Effective mass along ∇x from the ground state's density, in a tetragonal lattice with space group P4₂/nmc

In the infinite continuum, H = −∇² + (∇²√ρ)/√ρ has ground state √ρ, where

ρ = 1 + 0.2 C₁ + 0.4 C₂
C₁ = sin x sin z − sin y sin z
C₂ = sin x sin 2z + sin y sin 2z

The coordinates are the phases of the reciprocal basis vectors, in which ∇² = ∂x² + ∂y² + 0.75∂z². For small k along ∇x the lowest band is φ|k|². Bound φ = m/m*, which is also a mean-field condensate's superfluid fraction at this density.

Bounds are rounded outwards (lower ones down, upper ones up). Percentages come from the printed numbers.

For periodic u, the state √ρ exp(iκ(x + u)) has energy κ²J, where J = ⟨ρ|∇(x + u)|²⟩ is a mean over the cell. The best u is exact to order κ², so φ = min J. Subdividing the cell proves 0.19 ≤ ρ ≤ 1.81, so φ ≥ 0.19. By Cauchy–Schwarz, any conserved current also gives a lower bound. A uniform one gives φ ≥ 1/⟨1/ρ⟩ ≥ 0.87, and straight streamlines (Leggett) the mean of each line's harmonic mean, φ ≥ 0.94. At fixed x, ρ averages to 1, so no u(x) improves on φ ≤ 1.

Any u has a residual r = ∇·ρ∇(x + u), and correcting it would lower J by exactly ⟨r (−∇·ρ∇)⁻¹ r⟩. Replacing ρ there by its extremes puts the minimum between J − R/0.19 and J − R/1.81, where R = ⟨r (−∇²)⁻¹ r⟩. These twelve waves are needed, with −∇²f = tf:

wave | t | mean square
f₁ = cos x sin z | 1.75 | 1/4
f₂ = cos x sin 2z | 4 | 1/4
f₃ = cos x sin y | 2 | 1/4
f₄ = cos x sin y cos z | 2.75 | 1/8
f₅ = sin 2x | 4 | 1/2
f₆ = sin 2x cos z | 4.75 | 1/4
f₇ = cos x sin y cos 2z | 5 | 1/8
f₈ = sin 2x cos 2z | 7 | 1/4
f₉ = cos x sin y cos 3z | 8.75 | 1/8
f₁₀ = sin 2x cos 3z | 10.75 | 1/4
f₁₁ = cos x sin y cos 4z | 14 | 1/8
f₁₂ = sin 2x cos 4z | 16 | 1/4

∇x·∇C₁ = f₁ and ∇x·∇C₂ = f₂. So u = 0 has r = 0.2 f₁ + 0.4 f₂ and R = 0.2²×(1/4)/1.75 + 0.4²×(1/4)/4 ≈ 0.01571, giving 0.917 ≤ φ ≤ 0.992, which gains nothing from below. Next vary u in f₁ and f₂.

−∇·(C₁∇f₁) = −(1/2) f₃ + (1/2) f₅ + (5/4) f₇ − (7/8) f₈
−∇·(C₂∇f₁) = (1/8) f₄ + (5/16) f₆ − (13/8) f₉ − (17/16) f₁₀
−∇·(C₁∇f₂) = −(5/4) f₄ + (7/8) f₆ + (11/4) f₉ − (13/8) f₁₀
−∇·(C₂∇f₂) = (1/2) f₃ + (1/2) f₅ − (7/2) f₁₁ − 2 f₁₂

With coefficients c₁ and c₂, J = 1 − 0.1 c₁ − 0.2 c₂ + 0.4375 c₁² + c₂². Near its minimum, u = 0.11 f₁ + 0.1 f₂ has J ≈ 0.98429 and
r = 0.0075 f₁ − 0.009 f₃ + 0.0195 f₄ − 0.031 f₅ − 0.03125 f₆ − 0.0275 f₇ + 0.01925 f₈ + 0.0165 f₉ + 0.07925 f₁₀ + 0.14 f₁₁ + 0.08 f₁₂.
Then R ≈ 0.000664 (its largest parts being 26% from f₁₁, 22% from f₁₀ and 18% from f₅), so 0.9807 ≤ φ ≤ 0.9840. The best u has the symmetry of ∇x·∇ρ, and all such waves up to a cutoff give:

symmetrized waves in u | J ≤ | φ ≥ | φ ≤ | width/(1 − φ) | time
5 with t ≤ 4 | 0.9842 | 0.9812 | 0.9839 | 16% | 1 ms
11 with t ≤ 7.75 | 0.9841 | 0.9816 | 0.9838 | 13% | 3 ms
25 with t ≤ 11.75 | 0.9839 | 0.9822 | 0.9837 | 9.1% | 2 ms
56 with t ≤ 20 | 0.98355 | 0.98337 | 0.98353 | 0.97% | 2 ms
127 with t ≤ 35.75 | 0.983508 | 0.983480 | 0.983505 | 0.15% | 3 ms
286 with t ≤ 61 | 0.9835014 | 0.9834984 | 0.9835011 | 0.016% | 8 ms
509 with t ≤ 89 | 0.98350073 | 0.98350021 | 0.98350068 | 0.0028% | 19 ms

So 1.01677611 ≤ m*/m ≤ 1.01677661. Second order in ρ − 1 gives 1 − 0.01571, which is provably too high, by about 4.8% of 1 − φ. Along ∇z, φ lies in [0.9248, 0.9249], so that direction is heavier.

Changing the modulation gives:

ρ | second order | certified φ
1 + 0.1 C₁ + 0.2 C₂ | 0.9961 | [0.9960, 0.9961]
1 + 0.4 C₂ | 0.9900 | [0.9895, 0.9896]
1 + 0.2 C₁ | 0.9943 | [0.9942, 0.9943]